Two strictly correlated electrons in a dot of 8 squares

In the continuous plane, the density ρ is constant on unit squares, listed with their lowest corners: A (1,0) 0.3, B (2,0) 0.4, C (0,1) 0.5, D (2,1) 0.3, E (0,2) 0.2, F (2,2) 0.1, G (3,2) 0.1, H (2,3) 0.1. Pairs at distance d repel with w = 1/√(d² + 1). V is the least mean repulsion of any plan, a joint distribution of the 2 positions with density ρ.

Bounds on V are rounded outwards (lower ones down, upper ones up), and the constant κ is rounded up. Gaps come from the printed numbers.

With ∫rρ = (3.4, 2.9) and ∫r²ρ ≈ 13.73, the mean d² of a pair is at most about 2(13.73 − 19.97/2) = 7.49, which would need a fixed centre of mass. As w is falling and convex in d², V ≥ 0.343.

A plan on cell centres becomes a continuous one, with the same distances, when all particles slide together across their cells. This one gives V ≤ 0.387:
probability | cells | d² | repulsion, rounded
0.1 | AF | 5 | 0.408
0.1 | AG | 8 | 0.333
0.1 | AH | 10 | 0.302
0.2 | BC | 5 | 0.408
0.2 | BE | 8 | 0.333
0.3 | CD | 4 | 0.447

For a lower bound, take any plan and round each coordinate up or down at random, independently and without bias, to a mesh of spacing h. That adds a variance of h²/6 on average, so if w″ ≤ κ the repulsion rises by at most κh²/6 for each pair and axis, or κh²/3 in all. Here w″ peaks at d² = 1.5, and κ = 0.203 suffices. Whatever the plan, each cell's weight goes equally to its corners, giving node occupations m. So for any potential u on the nodes, the rounded plan costs at least the mesh bound, Σmu + min(repulsion − Σu), minimized over all their configurations. For h = 1, with an optimal u rounded:
y = 0, x = 1, 2, 3: m = 0.075, 0.175, 0.1; u = 0.149, 0.188, 0.113
y = 1, x = 0, 1, 2, 3: m = 0.125, 0.2, 0.25, 0.175; u = 0.121, 0.228, 0.294, 0.188
y = 2, x = 0, 1, 2, 3, 4: m = 0.175, 0.175, 0.1, 0.125, 0.025; u = 0.107, 0.213, 0.252, 0.173, 0.066
y = 3, x = 0, 1, 2, 3, 4: m = 0.05, 0.05, 0.05, 0.075, 0.025; u = 0.032, 0.107, 0.121, 0.098, 0.032
y = 4, x = 2, 3: m = 0.025, 0.025; u = 0.015, 0
Rounded down, Σmu is 0.3485 and the minimum is 0.0065, with particles at (2, 0) and (1, 3).

Finer meshes, with upper bounds from sliding plans across cells of side h (the best of which stands for V in gap/V), give
h | nodes | mesh bound | κh²/3, rounded up | V ≥ | V ≤ | gap/V | time
1 | 19 | 0.355 | 0.068 | 0.287 | 0.387 | 27% | 0.01 s
1/2 | 53 | 0.3653 | 0.0170 | 0.3483 | 0.3748 | 7.2% | 0.01 s
1/3 | 103 | 0.3670 | 0.0076 | 0.3594 | 0.3714 | 3.3% | 0.03 s
1/4 | 169 | 0.3677 | 0.0043 | 0.3634 | 0.3704 | 1.9% | 0.06 s
1/6 | 349 | 0.3683 | 0.0019 | 0.3664 | 0.3695 | 0.84% | 0.2 s
1/8 | 593 | 0.36855 | 0.00106 | 0.36749 | 0.36921 | 0.47% | 0.5 s

Averages over the finest plan (uncertified):
one electron in | its partner's position | distance
A, around (1.5, 0.5) | (2.6, 2.8) | 2.7
B, around (2.5, 0.5) | (0.6, 2.1) | 2.5
C, around (0.5, 1.5) | (2.7, 1.1) | 2.4
D, around (2.5, 1.5) | (0.4, 1.3) | 2.3
E, around (0.5, 2.5) | (2.2, 0.6) | 2.6
F, around (2.5, 2.5) | (1.5, 0.3) | 2.5
G, around (3.5, 2.5) | (1.1, 1.0) | 2.9
H, around (2.5, 3.5) | (1.8, 0.6) | 3.0